Delsarte–Yudin bounds for 33 pure states on ℂP⁴ with the Yukawa repulsion exp(−5r)/r

N = 33 pure states of a system with 5 levels act as classical particles. Unit vectors x and y have the distance r = √(1 − |⟨x,y⟩|²). The energy E sums exp(−5r)/r over all 528 pairs, and E₀ is its minimum.

Bounds are rounded outwards (lower ones down, upper ones up). Gaps come from the printed bounds.

Write exp(−5r)/r as f(t), with t = |⟨x,y⟩|². The zonal polynomials of ℂP⁴ are P₁ = (5t − 1)/4, P₂ = (21t² − 12t + 1)/10, P₃ = (84t³ − 84t² + 21t − 1)/20, P₄ = (330t⁴ − 480t³ + 216t² − 32t + 1)/35, … By the addition theorem, each structure factor S_k = 1 + (2/33) Σ_pairs P_k(t) is a sum of squares. For h = Σ c_k P_k,
E = 544.5 c₀ − 16.5 h(1) + Σ_pairs (f − h) + 16.5 Σ_(k≥1) c_k S_k,
so E₀ ≥ 544.5 c₀ − 16.5 h(1) if h ≤ f and c₁, c₂, … ≥ 0.

Where should h touch f? The uniform moments are ⟨t^j⟩ = 1/5, 1/15, 1/35, … If S₁ to S_m vanished, a particle's 32 partners would have Σ t^j = 33⟨t^j⟩ − 1 = 28/5, 6/5, −2/35, … up to j = m. Rule m, the Gauss or Radau quadrature for these sums, puts w partners at each root t of a polynomial. As f's derivatives are nonnegative, its Hermite interpolant there is an h ≤ f. Each has c_k ≥ 0, and proves E₀ ≥ 16.5 Σ w f. The last column is the rule's own 1 + Σ w P_(m+1)(t), which no real configuration can make negative. All entries are calculated from the unrounded t and w.
m | polynomial | t (w) | f(t) | lower bound | S_(m+1)
1 | 40t − 7 | 7/40 (32) | 0.01173 | 6.195 | −0.46
2 | t(14t − 3) | 0 (5.87), 3/14 (26.13) | 0.006738, 0.01341 | 6.4364 | 1.3
At m = 3, 28t² + 34t − 7 has a root outside (0, 1). Rule 2 has S₄ = 1.2, S₅ = 0.70, S₆ = 1.2, S₇ = 0.94, S₈ = 0.99, and nothing negative up to k = 14, so by duality those degrees add nothing.

For an explicit h of degree 2, round the nodes to 0, 0.2, 0.2 (doubled where h is tangent). Calculated unrounded and shown to 7 decimals, f's divided differences are
order 0: 0.0067379, 0.0127712, 0.0127712
order 1: 0.0301662, 0.0436785
order 2: 0.0675618
h = 0.0067379 + 0.0301662t + 0.0675618t(t − 0.2)
= 0.0067379 + 0.0166538t + 0.0675618t²
= 0.0145728 + 0.0442084 P₁ + 0.0321723 P₂.
Here f − h = t(t − 0.2)² f⁽³⁾(ξ)/6 ≥ 0, h(1) = 0.0909535 and E₀ ≥ 6.434.

The best of 1000 numerical descents has, numerically, 19 kinds of site, with t from 0 to 0.263. Its verified energy gives 6.4364 ≤ E₀ ≤ 6.4627. Random positions average 9.258, so the correlation energy (the amount that the upper bound saves) is 2.795. Relative to the correlation energy, the gap is 9.6% at degree 1 and 0.94% at 2.

Of the remaining gap of 0.0263, Σ (f − h) supplies 89.5% (all shares are uncertified, and from unrounded values). Here the trial's pairs are assigned to the relaxed optimum's nearest shell in t:
r | partners, relaxed | partners, trial | share of gap
0.886 | 26.1 | 25.94 | 63.9%
1.000 | 5.87 | 6.06 | 25.6%
The S_k supply 10.5%. Forbidding P_k at degree 2 adds the last column to the relative gap. A 0 means zero within the solvers' tolerance.
k | c_k | relaxed S_k | trial S_k | share of gap | loss
1 | 0.0452 | 0 | 0.00035 | 1.0% | 103%
2 | 0.0338 | 0 | 0.0045 | 9.5% | 8.6%

No slack term can exceed the gap, so a ground state has every r ≥ 0.62 (by interval bounds on the last f − h; the trial's least is 0.858) and S₁ ≤ 0.0263/(16.5c₁) ≤ 0.036.